A one-dimensional cluster ABCD with contact forces

The real line holds one particle A of mass 4, one particle B of mass 2, one particle C of mass 2 and one particle D of mass 1. H = Σpᵢ²/2mᵢ + Σgᵢⱼδ(xᵢ − xⱼ) over six pairs (ħ = 1), where g(AB) = 1, g(AC) = −3, g(AD) = 0, g(BC) = −3, g(BD) = −4 and g(CD) = 1. Is ABCD stable, and where is the bottom E of its spectrum?

Decimal bounds, including those on the margin of stability, are rounded outwards (lower ones down, upper ones up). Percentages come from the printed bounds.

A pair of reduced mass μ has the cusp exp(−κ|x|), with κ = −μg: κ(AB) = −1 × 4/3 = −4/3, κ(AC) = 3 × 4/3 = 4, κ(AD) = 0 × 4/5 = 0, κ(BC) = 3 × 1 = 3, κ(BD) = 4 × 2/3 = 8/3 and κ(CD) = −1 × 2/3 = −2/3. So AC is bound at −½ × 4 × 3 = −6, BC is bound at −½ × 3 × 3 = −9/2 and BD is bound at −½ × 8/3 × 4 = −16/3.

Hall–Post: the internal kinetic energy is the sum of the pairs' relative ones with weights (mᵢ + mⱼ)/9, and each weight divides that pair's energy. Dropping the AB and CD repulsion leaves E ≥ −6/(2/3) − (9/2)/(4/9) − (16/3)/(1/3) = −281/8 = −35.1250.

Barta: E is at least the least Hψ/ψ of any positive ψ. The product ψ of the six cusps cancels every δ, and decays in each gap at the rate a = Σκ of the pairs spanning it. With vᵢ = −∂ᵢ ln ψ/mᵢ, the twelve orderings up to reflection have
ordering | a | v | Hψ/ψ = −Σ½mv² | probability, rounded to sum to 1
ABCD | 8/3, 29/3, 2 | −2/3, −7/2, 23/6, 2 | −179/6 | 0.0385
ABDC | 8/3, 29/3, 19/3 | −2/3, −7/2, 10/3, 19/6 | −517/18 | 0.0122
ACBD | 8/3, 1, 2 | −2/3, 5/6, −1/2, 2 | −23/6 | 0.3724
ACDB | 8/3, 1, 13/3 | −2/3, 5/6, −10/3, 13/6 | −71/6 | 0.1719
ADBC | 8/3, 14/3, 19/3 | −2/3, −2, −5/6, 19/6 | −245/18 | 0.0252
ADCB | 8/3, 14/3, 13/3 | −2/3, −2, 1/6, 13/6 | −137/18 | 0.0368
BACD | 13/3, 29/3, 2 | −13/6, −4/3, 23/6, 2 | −449/18 | 0.0237
BADC | 13/3, 29/3, 19/3 | −13/6, −4/3, 10/3, 19/6 | −143/6 | 0.0075
BCAD | 13/3, 14/3, 2 | −13/6, −1/6, 2/3, 2 | −137/18 | 0.0491
BDAC | 13/3, 1, 19/3 | −13/6, 10/3, −4/3, 19/6 | −143/6 | 0.0723
CABD | 19/3, 1, 2 | −19/6, 4/3, −1/2, 2 | −95/6 | 0.1568
CBAD | 19/3, 14/3, 2 | −19/6, 5/6, 2/3, 2 | −245/18 | 0.0336
The least value, in ABCD, proves E ≥ −179/6 ≥ −29.8334. The probabilities go as 1/Πa, and averaging with their unrounded values gives E ≤ −109559/9618 ≤ −11.3910.

The v need not be a gradient. Squaring ∂ᵢ + mᵢvᵢ proves E ≥ −max Σ½mv² whenever the separation speeds of two neighbours, before and after their exchange, add up to at least −2g: −2 for AB, 6 for AC, 0 for AD, 6 for BC, 8 for BD and −2 for CD. The optimum rounds to this, with v reversed and negated in mirror images.
ordering | v | Σ½mv²
ABCD | −0.25, −2.63, 2.66, 0.94 | 14.5593
ABDC | −0.29, −2.68, 2.37, 2.09 | 14.52715
ACBD | −1.68, 0.36, 1.07, 3.89 | 14.48535
ACDB | −1.18, 1.54, −2.91, 2.27 | 14.54335
ADBC | −0.84, −2.85, 0.1, 3.02 | 14.60285
ADCB | −0.97, −2.42, 0.03, 3.11 | 14.483
BACD | −1.47, −1.09, 3.03, 1.27 | 14.52445
BADC | −1.53, −1.14, 2.69, 2.45 | 14.56065
BCAD | −2.84, −0.74, 1.14, 2.59 | 14.56645
BDAC | −1.79, 2.86, −0.97, 2.31 | 14.5118
CABD | −2.84, 1.12, −0.71, 2.64 | 14.5633
CBAD | −3.16, 0.74, 0.57, 2.58 | 14.5112
In CABD, for instance, CA has 3.96 + 2.04 = 6 with ACBD, AB has −1.83 − 0.17 = −2 with CBAD and BD has 3.35 + 4.65 = 8 with CADB. Hence E ≥ −14.60285.

For an upper bound, let the rate in a gap depend freely on the two groups that it separates: a = 4.2 for A–BCD, 4.9 for B–ACD, 5.9 for C–ABD, 2.7 for D–ABC, 8.9 for AB–CD, 2.6 for AC–BD and 6 for AD–BC.
ordering | probability, rounded to sum to 1 | v | Σ½mv² | contacts Σga
ABCD | 0.0640 | −1.05, −2.35, 3.1, 2.7 | 20.98 | 4.2 − 26.7 + 2.7 = −19.8
ABDC | 0.0293 | −1.05, −2.35, 3, 2.95 | 20.93 | 4.2 − 35.6 + 5.9 = −25.5
ACBD | 0.2191 | −1.05, 0.8, −0.05, 2.7 | 6.493 | −12.6 − 7.8 − 10.8 = −31.2
ACDB | 0.1208 | −1.05, 0.8, −2.3, 2.45 | 11.49 | −12.6 + 2.6 − 19.6 = −29.6
ADBC | 0.0435 | −1.05, −1.8, 0.05, 2.95 | 12.53 | −24 − 17.7 = −41.7
ADCB | 0.0523 | −1.05, −1.8, 0.55, 2.45 | 10.13 | 6 − 14.7 = −8.7
BACD | 0.0549 | −2.45, −1, 3.1, 2.7 | 21.26 | 4.9 − 26.7 + 2.7 = −19.1
BADC | 0.0251 | −2.45, −1, 3, 2.95 | 21.21 | 4.9 + 5.9 = 10.8
BCAD | 0.0814 | −2.45, −0.55, 0.825, 2.7 | 11.31 | −14.7 − 18 = −32.7
BDAC | 0.0860 | −2.45, 2.3, −0.825, 2.95 | 18.71 | −19.6 − 17.7 = −37.3
CABD | 0.1560 | −2.95, 0.825, −0.05, 2.7 | 13.71 | −17.7 + 2.6 − 10.8 = −25.9
CBAD | 0.0676 | −2.95, −0.05, 0.825, 2.7 | 13.71 | −17.7 + 6 = −11.7
The unrounded entries give E ≤ −13.0350, and sums of 3, 8 and 24 such functions give −13.1751, −13.3730 and −13.4566 (1.2 s).

Against E ≤ −13.4566, relative gaps are 161% for Hall–Post, 122% for Barta and 8.0% for the unrounded v, whose bound is −14.5348 (30 ms). Dropping the AB repulsion lowers that to −15.935. Dropping the CD repulsion lowers that to −15.721. Uncertified, the optimum's multipliers (and the trial state) give probability 0.152 (0.192) to ACBD, 0.180 (0.153) to CABD and 0.130 (0.109) to ACDB, the trial state's three likeliest orderings, while ⟨δ⟩ is 0.81 (1.46) for AB, 3.99 (3.87) for AC, 0.69 (1.16) for AD, 2.82 (2.61) for BC, 2.56 (2.54) for BD and 0.82 (1.21) for CD.

The same bound on the fragments gives thresholds of −34/3 for AC + BD, at least −10.1693 for D + ABC, at least −9.0649 for A + BCD, at least −6.0001 for B + ACD, at least −5.3334 for C + ABD, −9/2 for AD + BC and 0 for AB + CD. So ABCD is stable, by at least 2.1232 and at most 3.2015, against AC + BD.